Casimir bounds for a Heisenberg magnet on a sawtooth ring of three triangles

Site i has spin sᵢ and spin vector Sᵢ (ħ = 1). Enclose the lowest eigenvalue E₀ of
  (a) H = S₁·S₂ + S₁·S₃ + S₁·S₅ + S₁·S₆ + S₂·S₃ + S₃·S₄ + S₃·S₅ + S₄·S₅ + S₅·S₆, with all spins 1/2
  (b) H = S₁·S₂ + 2S₁·S₃ + 2S₁·S₅ + S₁·S₆ + S₂·S₃ + S₃·S₄ + 2S₃·S₅ + S₄·S₅ + S₅·S₆, with all spins 1/2

(a) Giving each term its own lowest eigenvalue, E₀ ≥ −27/4. Larger blocks can do better, and the addition of angular momenta solves some of them.

If the spins of two groups of sites add up to p ≥ q, the scalar product of their spin vectors is at least −q(p + 1). Allowing stars (a site with some of its neighbours), write H as the sum of the left sides in
  (1/2)S₁·(S₂ + S₃ + S₅ + S₆) ≥ −(1/2)·(1/2)·3 = −3/4
  (1/2)S₂·(S₁ + S₃) ≥ −(1/2)·(1/2)·2 = −1/2
  (1/2)S₃·(S₁ + S₂ + S₄ + S₅) ≥ −3/4
  (1/2)S₄·(S₃ + S₅) ≥ −1/2
  (1/2)S₅·(S₁ + S₃ + S₄ + S₆) ≥ −3/4
  (1/2)S₆·(S₁ + S₅) ≥ −1/2
The shared terms add up: 1/2 + 1/2 = 1 for S₁·S₂, S₁·S₃, S₁·S₅, S₁·S₆, S₂·S₃, S₃·S₄, S₃·S₅, S₄·S₅, S₅·S₆. So E₀ ≥ −15/4 = −3.75.

Over all pairs of a group with total spin S, Σ Sᵢ·Sⱼ = [S(S+1) − Σ sᵢ(sᵢ+1)]/2. Allowing fully connected groups, write H as the sum of the left sides in
  S₁·S₂ + S₁·S₃ + S₂·S₃ ≥ (3/4 − 3·(3/4))/2 = −3/4
  S₁·S₅ + S₁·S₆ + S₅·S₆ ≥ −3/4
  S₃·S₄ + S₃·S₅ + S₄·S₅ ≥ −3/4
So E₀ ≥ −9/4 = −2.25.

For an upper bound, take the state with
  the singlets S₁·S₆ = S₂·S₃ = S₄·S₅ = −3/4
A bond between separate factors of the state gives ⟨Sᵢᶻ⟩⟨Sⱼᶻ⟩. This gives ⟨H⟩ = −3/4 − 3/4 − 3/4 = −9/4 = −2.25. The bounds meet, so E₀ = −9/4 = −2.25.

(b) Term by term, E₀ ≥ −9.

Allowing stars, write H as the sum of the left sides in
  S₁·(S₂ + S₃ + S₅ + S₆) ≥ −(1/2)·3 = −3/2
  S₃·(S₁ + S₂ + S₄ + S₅) ≥ −3/2
  S₅·(S₁ + S₃ + S₄ + S₆) ≥ −3/2
Here 1 + 1 = 2 for S₁·S₃, S₁·S₅, S₃·S₅. So E₀ ≥ −9/2 = −4.5.

Allowing fully connected groups, write H as the sum of the left sides in
  S₁·S₂ + S₁·S₃ + S₂·S₃ ≥ −3/4
  S₁·S₃ + S₁·S₅ + S₃·S₅ ≥ −3/4
  S₁·S₅ + S₁·S₆ + S₅·S₆ ≥ −3/4
  S₃·S₄ + S₃·S₅ + S₄·S₅ ≥ −3/4
Here 1 + 1 = 2 for S₁·S₃, S₁·S₅, S₃·S₅. So E₀ ≥ −3.

For an upper bound, take a − b, where a = (1,2)(3,4)(5,6), b = (1,6)(2,3)(4,5) are products of singlets (↑↓ − ↓↑)/√2. Between two of them, Sᵢ·Sⱼ is −3/4 or 3/4 times the overlap if their bonds link i to j in an odd or even number of steps, and otherwise 0. So
  ⟨a|H|a⟩ = (3/4)(−1 − 1 − 1) = −9/4
  ⟨a|b⟩ = 1/4, ⟨a|H|b⟩ = (3/16)(−1 + 2 + 2 − 1 − 1 − 1 + 2 − 1 − 1) = 0
  ⟨b|H|b⟩ = (3/4)(−1 − 1 − 1) = −9/4
and ⟨H⟩ = [−9/4 − 9/4]/[1 − 2·(1/4) + 1] = −3. The bounds meet, so E₀ = −3.